Zero-point isotope shift between ⁶Li²⁰⁹Bi and ⁷Li²⁰⁹Bi

The ³Σ⁻ state of ⁶Li²⁰⁹Bi, not rotating and with electron spin ignored, is modelled in cm⁻¹ on the whole line by

H = −2.8832 d²/dx² + V, V = 13440y² + 400y⁴ − 300y⁵, y = 1 − e⁻ˣ < 1.

Here x = 1(r − 2.713) for a bond length r in Å, and the reduced mass 5.8468 u gives the kinetic coefficient K = 2.8832. V was fitted to CCSD(T)/def2-TZVPP energies from 2.29 to 3.37 Å (rms error 3 cm⁻¹ about its unrounded minimum) and made to keep a single well outside that range; the rounded numbers define H.

For ⁷Li²⁰⁹Bi (reduced mass 6.7881 u) V is the same and K = 2.4834. With E(K) the lowest eigenvalue, bound Δ = E(2.8832) − E(2.4834), and the rms spread of r in ⁶Li²⁰⁹Bi. All claims are about this model, not about experiment.

Bounds, including derived ones and any figure marked "at least", are rounded outwards (lower ones down, upper ones up). Percentages of Δ come from the printed bounds, and ⟨V⟩ is the printed upper bound less the kinetic energy.

Sturm's theorem gives V ≥ 13446y² − 0.03, a Morse curve, so at each K used below

E(K) ≥ √(13446K) − K/4 − 0.03.

This is 196.1438 for ⁶Li²⁰⁹Bi and 182.0833 for ⁷Li²⁰⁹Bi. The state exp(−px − be⁻ˣ) has kinetic energy Kp/2. For ⁶Li²⁰⁹Bi, p = 67.8 and b = 68.3 give 97.7404800 and ⟨V⟩ ≈ 98.4540380, so E ≤ 196.1945180, with energy variance 0.02795. For ⁷Li²⁰⁹Bi, p = 73.1 and b = 73.6 give 90.7682700 and ⟨V⟩ ≈ 91.3599451, so E ≤ 182.1282151, with energy variance 0.01617. From V ≥ 13400y², the next levels are at least 583.1 and 541.6. Temple's inequality subtracts 0.02795/386.91 and 0.01617/359.47, leaving the lower bounds 196.1944456 and 182.1281701.

Subtracting gives 14.015 ≤ Δ ≤ 14.112 with the Morse bound. But H is linear in K, so E(K) is concave, and the slope Δ/0.3998 lies between those of chords reaching a distance h further out on either side, to fictitious masses. Errors in E are then multiplied by 0.3998/h, while curvature costs more as h grows. With h = 0.1, the Morse formula gives E(2.9832) ≥ 199.5042 and E(2.3834) ≥ 178.3914, so

(199.5042 − 196.194518)/0.1 ≤ Δ/0.3998 ≤ (182.1282151 − 178.3914)/0.1, or 13.2 ≤ Δ ≤ 15.0.

The table repeats this with three grades of bound on E, each also calculated at the fictitious masses. The last multiplies the trial state by a sextic in y (4 ms per mass), which gives [196.1944956, 196.1944957] and [182.1282024, 182.1282025] for the two real ones.

Δ from | Morse | Temple | Temple, 7 functions
subtraction | [14.015, 14.112] | [14.06623, 14.06635] | [14.0662931, 14.0662933]
h = 1 | [12.5, 16.6] | [12.5, 16.5] | [12.5, 16.5]
h = 0.4 | [13.0, 15.3] | [13.1, 15.3] | [13.1, 15.3]
h = 0.1 | [13.2, 15.0] | [13.4, 14.8] | [13.4, 14.8]
h = 0.02 | [12.5, 15.6] | [13.5, 14.7] | [13.5, 14.7]
h = 0.005 | [9.4, 18.3] | [13.5, 14.7] | [13.5, 14.7]

With the Morse bound, subtraction (0.69% of Δ) beats the best chords (13%, at h = 0.1). With Temple's, subtraction (0.00085% of Δ) beats the best chords (8.5%, at h = 0.02). With 7 functions, subtraction (1.4×10⁻⁶% of Δ) beats the best chords (8.5%, at h = 0.02). The table's best ends give 14.0662931 ≤ Δ ≤ 14.0662933 cm⁻¹. The harmonic rule √13440·(√2.8832 − √2.4834) = 14.15728 is too high by at least 0.090; less the Morse term 0.3998/4 it is 14.05733, too low by at least 0.0089.

The slope dE/dK is ⟨−d²/dx²⟩. Chords to K = 2.8832 ± 0.003, with 11 functions, put it between 33.901 and 33.9189, so Heisenberg's inequality gives Var x ≥ 1/(4·33.9189). In the other direction, the sum rule Σₙ(Eₙ − E₀)|x₀ₙ|² = 2.8832 gives Var x ≤ 2.8832/(E₁ − E₀). From V ≥ 13500y² − 3, E₂ ≥ 965, and Lehmann's method with 10 functions proves E₁ − E₀ ≥ 388.183. Dividing by the scale 1 Å⁻¹, the rms spread of r in ⁶Li²⁰⁹Bi lies in [8.585, 8.619] pm. A grid solution has 8.602 pm, with 0.74% of the sum rule beyond n = 1 (both uncertified). The harmonic value 8.5576 pm is too low by at least 0.027 pm.

Gaps and ratios use the printed bounds unless stated. Intermediate decimals and uncertified values are each rounded from full precision.